Pairing of 89 active spin-½ fermions in momentum shells of a periodic cube: quasi-spin bounds

The model keeps six levels at ε = 0, 1, 2, 3, 4, 5 (in model units), with room for 1, 6, 12, 8, 6, 24 time-reversed pairs. Of the 89 spin-½ fermions, one in level 6 stays unpaired (seniority 1), and its fixed energy 5 is left out. With p_j pairs in level j, and S₊ = Σ S_j₊ creating a pair in any state,
H = 2 p₂ + 4 p₃ + 6 p₄ + 8 p₅ + 10 p₆ − G S₊S₋, G = 0.15.
Bound the lowest energy E in this sector.

Bounds are rounded outwards (lower ones down, upper ones up), and the terms that go into them to the safe side. Gaps come from the printed numbers, unless stated otherwise.

Blocking leaves Ω = 1, 6, 12, 8, 6, 23 places for 44 pairs. The levels are quasi-spins 1/2, 3, 6, 4, 3, 23/2, with S_j₊S_j₋ = p_j(Ω_j − p_j + 1). The Fermi sea p = (1, 6, 12, 8, 6, 11) gives E ≤ 266 − 0.15·(1·1 + 6·1 + 12·1 + 8·1 + 6·1 + 11·13) = 239.6. The total quasi-spin is ≤ 28, so its Casimir gives S₊S₋ ≤ 44·13 = 572 and E ≥ 266 − 0.15·572 = 180.2. The state φ that attains 572 fills each level to 11/14, and has energy (11/14)·386 − 85.8 ≤ 217.5.

Schur complement. The state φ draws 44 of 56 places without replacement, so its energy variance is (44·12/55)·[3188/56 − (386/56)²] ≤ 90.41. Orthogonal to φ the quasi-spin is ≤ 27, so S₊S₋ ≤ 43·12 and H ≥ 266 − 0.15·516 = 188.6. With φ's energy rounded down, the lower root of (217.48 − E)(188.6 − E) = 90.41 gives E ≥ 185.7.

Cauchy–Schwarz. Here the hole ordering S₊S₋ = S₋S₊ + 32 does better. With weights w = 0.012, 0.083, 0.17, 0.132, 0.124, 0.479 of sum 1, S₋S₊ ≤ Σ S_j₋S_j₊/w_j, so H ≥ Σ f_j(p_j) − 4.8 with convex f_j:
f₁ = −(0.15/0.012)(p + 1)(1 − p), increments 12.5
f₂ = 2 p − (0.15/0.083)(p + 1)(6 − p), increments −5.2, −1.6, 2.0, 5.6, 9.2, 12.8
f₃ = 4 p − (0.15/0.17)(p + 1)(12 − p), increments −4.8, −3.1, −1.3, 0.5, …, 14.6
f₄ = 6 p − (0.15/0.132)(p + 1)(8 − p), increments −0.8, 1.5, 3.7, 6.0, 8.3, 10.5, 12.8, 15.1
f₅ = 8 p − (0.15/0.124)(p + 1)(6 − p), increments 3.2, 5.6, 8.0, 10.4, 12.8, 15.3
f₆ = 10 p − (0.15/0.479)(p + 1)(23 − p), increments 3.4, 4.1, 4.7, 5.3, …, 17.2
The 44 smallest increments end at 12.8 (next: 12.8) and give p = (1, 5, 11, 7, 4, 16), so E ≥ 0 − 0.85 + 33.41 + 32.9 + 19.9 + 122.73 − 4.8 ≥ 203.29.

Two-level pieces. Write H as a sum of five pieces, each with one step of the spectrum and a share of G, so that E is at least the sum of their minima. With q pairs above level k, a piece is tridiagonal in q, for two quasi-spins that Perron–Frobenius makes maximal.
k | piece | quasi-spins | q | lowest ≥
1 | 2 q − 0.0015 S₊S₋ | 1/2, 55/2 | 43 to 44 | 85.15
2 | 2 q − 0.0015 S₊S₋ | 7/2, 49/2 | 37 to 44 | 73.26
3 | 2 q − 0.042 S₊S₋ | 19/2, 37/2 | 25 to 37 | 31.15
4 | 2 q − 0.0525 S₊S₋ | 27/2, 29/2 | 17 to 29 | 12.45
5 | 2 q − 0.0525 S₊S₋ | 33/2, 23/2 | 11 to 23 | 2.84
Piece 1 has diagonal (85.16, 87.208) and off-diagonal −0.0015·(√528). Shifted by −85.15, its pivots are 0.0100, 1.9 > 0.
Piece 2 has diagonal (73.268, 75.298, 77.334, 79.376, 81.424, 83.478, 85.538, 87.604) and off-diagonal −0.0015·(√3192, √5148, √6000, √5904, √5040, √3612, √1848). Shifted by −73.26, its pivots are 0.00800, 1.14, 4.06, 6.11, 8.16, 10.2, 12.3, 14 > 0.
Summing all five, E ≥ 204.85.

Barta. No off-diagonal element of H is positive, so E is at least the least local energy Hψ/ψ of any ψ > 0. With the amplitude Π x_j^p_j on each placement of the 44 pairs, Hψ/ψ = Σ 2ε_j p_j − G[44 + (Σ p_j/x_j)(Σ (Ω_j − p_j) x_j)]. For x = 1, 0.875, 0.751, 0.626, 0.51, 0.382, the five lowest of the 2,743 fillings p and the highest are
(1, 6, 12, 2, 0, 23): 302 − 0.15·(44 + 87.241·6.816) ≥ 206.20
(1, 6, 0, 8, 6, 23): 338 − 0.15·(44 + 92.611·9.012) ≥ 206.20
(1, 0, 6, 8, 6, 23): 350 − 0.15·(44 + 93.744·9.756) ≥ 206.21
(0, 0, 7, 8, 6, 23): 354 − 0.15·(44 + 94.075·10.005) ≥ 206.21
(1, 5, 1, 8, 6, 23): 340 − 0.15·(44 + 92.8·9.136) ≥ 206.22
(0, 1, 12, 8, 6, 17): 316 − 0.15·(44 + 86.169·7.667) ≥ 210.30
So E ≥ 206.20.

The projected BCS state (S₁₊ + 0.86 S₂₊ + 0.72 S₃₊ + 0.59 S₄₊ + 0.47 S₅₊ + 0.35 S₆₊)⁴⁴|blocked⟩/44! has a squared norm of about 9.18×10⁻¹⁴, the t⁴⁴ coefficient of (1 + t) (1 + 0.7396 t)⁶ (1 + 0.5184 t)¹² (1 + 0.3481 t)⁸ (1 + 0.2209 t)⁶ (1 + 0.1225 t)²³. It has ⟨p⟩ ≈ 0.943, 5.55, 10.7, 6.81, 4.70, 15.3 and, from unrounded values, Σ 2ε_j⟨p_j⟩ ≤ 285.0856 and ⟨S₊S₋⟩ ≥ 514.8543, so E ≤ 285.0856 − 0.15·514.8543 ≤ 207.858. Barta's least and greatest local energies Hψ/ψ for a converged ψ > 0 (2,743 components, 80 ms) give 207.851 ≤ E ≤ 207.852, with ⟨p⟩ ≈ 0.942, 5.54, 10.7, 6.80, 4.66, 15.3. That upper bound is a gain of 31.748 on the sea, of which this projected state misses 0.019%.

The column G = 0.15 gives the gap from each lower bound above to 207.852, as a share of that gain. The other two use their own gains, and retuned, unrounded bounds.
method | G = 0.0375 | G = 0.15 | G = 0.6 | time
Casimir | 619% | 87% | 17% | <1 ms
Schur | 634% | 70% | 4.4% | <1 ms
Cauchy–Schwarz | 6.7% | 14% | 13% | 0.1 s
two-level pieces | 71% | 9.5% | 0.64% | 80 ms
Barta | 42% | 5.2% | 0.28% | 80 ms